A waveguide of width 5 with two bulges

x | 0 | 4 | 7 | 13 | 14 | 16 | 19 | 25 | 27 | 31
ceiling | 5 | 4 | 2 | 3 | 3 | 5 | 3 | 3 | 3 | 5
floor | 0 | −2 | −1 | −1 | 0 | −1 | −3 | −2 | −1 | 0

Two hard walls run straight between these heights, and level beyond them. Bound the eigenvalues λₙ of −∇² below the continuum.

Bounds are rounded outwards (lower ones down, upper ones up), and all levels with the potential V are rounded down. Gaps and percentages come from the printed numbers, and those over 300% keep two significant digits.

The continuum's edge is π²/25 = 0.3947842. A cross-section of width w costs at least V = π²/w², so the lowest level of −f″ + Vf is a lower bound. Trial states f(x) times the local transverse ground state instead see W = V + (π²(a² + ab + b²)/3 + (a − b)²/4)/w², where a and b are the floor's and ceiling's slopes. So every level of −f″ + Wf is an upper bound (Born–Huang).

x | w | a, b | Ww²
0 to 4 | 5 to 6 | −1/2, −1/4 | 55π²/48 + 1/64 = 11.32
4 to 7 | 6 to 3 | 1/3, −2/3 | 10π²/9 + 1/4 = 11.22
7 to 13 | 3 to 4 | 0, 1/6 | 109π²/108 + 1/144 = 9.968
13 to 14 | 4 to 3 | 1, 0 | 4π²/3 + 1/4 = 13.41
14 to 16 | 3 to 6 | −1/2, 1 | 5π²/4 + 9/16 = 12.90
16 to 19 | 6 | −2/3, −2/3 | 13π²/9 = 14.26
19 to 25 | 6 to 5 | 1/6, 0 | 109π²/108 + 1/144 = 9.968
25 to 27 | 5 to 4 | 1/2, 0 | 13π²/12 + 1/16 = 10.75
27 to 31 | 4 to 5 | 1/4, 1/2 | 55π²/48 + 1/64 = 11.32

At the energy edge − κ², the solution that decays on the left starts with f′/f = κ. By Sturm, a level lies lower exactly if f has a node or ends with f′/f < −κ. In unit steps, integrate with each step's least V at κ = 0.24, and with its largest W at κ = 0. The integration carries unrounded values.

to x | w there | least V | f′/f | largest W | f′/f
1 | 21/4 | 0.358 | 0.211 | 0.453 | 0.057
2 | 11/2 | 0.326 | 0.165 | 0.411 | 0.069
3 | 23/4 | 0.299 | 0.108 | 0.374 | 0.045
4 | 6 | 0.274 | 0.039 | 0.343 | −0.007
5 | 5 | 0.274 | −0.024 | 0.449 | 0.046
6 | 4 | 0.395 | 0.033 | 0.701 | 0.311
7 | 3 | 0.617 | 0.281 | 1.246 | 0.789
8 | 19/6 | 0.984 | 0.663 | 1.108 | 0.834
9 | 10/3 | 0.888 | 0.724 | 0.994 | 0.786
10 | 7/2 | 0.806 | 0.694 | 0.897 | 0.727
11 | 11/3 | 0.734 | 0.648 | 0.814 | 0.668
12 | 23/6 | 0.672 | 0.599 | 0.741 | 0.612
13 | 4 | 0.617 | 0.552 | 0.678 | 0.559
14 | 3 | 0.617 | 0.537 | 1.490 | 0.971
15 | 9/2 | 0.487 | 0.450 | 1.433 | 1.013
16 | 6 | 0.274 | 0.264 | 0.637 | 0.638
17 | 6 | 0.274 | 0.157 | 0.396 | 0.390
18 | 6 | 0.274 | 0.080 | 0.396 | 0.282
19 | 6 | 0.274 | 0.014 | 0.396 | 0.221
20 | 35/6 | 0.274 | −0.049 | 0.293 | 0.094
21 | 17/3 | 0.290 | −0.102 | 0.310 | 0.006
22 | 11/2 | 0.307 | −0.148 | 0.330 | −0.060
23 | 16/3 | 0.326 | −0.186 | 0.350 | −0.112
24 | 31/6 | 0.347 | −0.216 | 0.373 | −0.150
25 | 5 | 0.370 | −0.234 | 0.399 | −0.172
26 | 9/2 | 0.395 | −0.231 | 0.531 | −0.050
27 | 4 | 0.487 | −0.113 | 0.672 | 0.214
28 | 17/4 | 0.546 | 0.093 | 0.708 | 0.417
29 | 9/2 | 0.487 | 0.217 | 0.627 | 0.456
30 | 19/4 | 0.437 | 0.259 | 0.559 | 0.427
31 | 5 | 0.395 | 0.252 | 0.502 | 0.376

The first ends above −0.24 with no node, so no level is below 0.3371. The second fails to show binding. These and finer steps give these levels, where with V only the first is a bound:

step | levels with V | with W
1 | 0.3393, 0.3820 | unbound
1/4 | 0.3497, 0.39107 | unbound
1/32 | 0.3529, 0.39296 | 0.394415

Cutting off a lead 1.5 widths down with a Robin wall of coefficient κ leaves a tail that costs at least its threshold minus κ². So λₙ is at least the smaller of that and the cut region's n-th level, which finite elements bound by Lehmann–Goerisch. The same functions, with tails that decay at the rate κ, give upper bounds. Binding is the edge minus the upper bound.

n | κ | lower | upper | binding/edge | gap/binding
1 | 0.1148 | 0.381586 | 0.381589 | 3.34% | 0.023%

Neumann cuts at x = 0 and 31 leave level 2 at or above 0.4212, so exactly one level lies below the edge. Of the binding energy of λ₁, in steps of 1/32, V gives 320%, and W gives 3%. The stepped V also has one spurious level.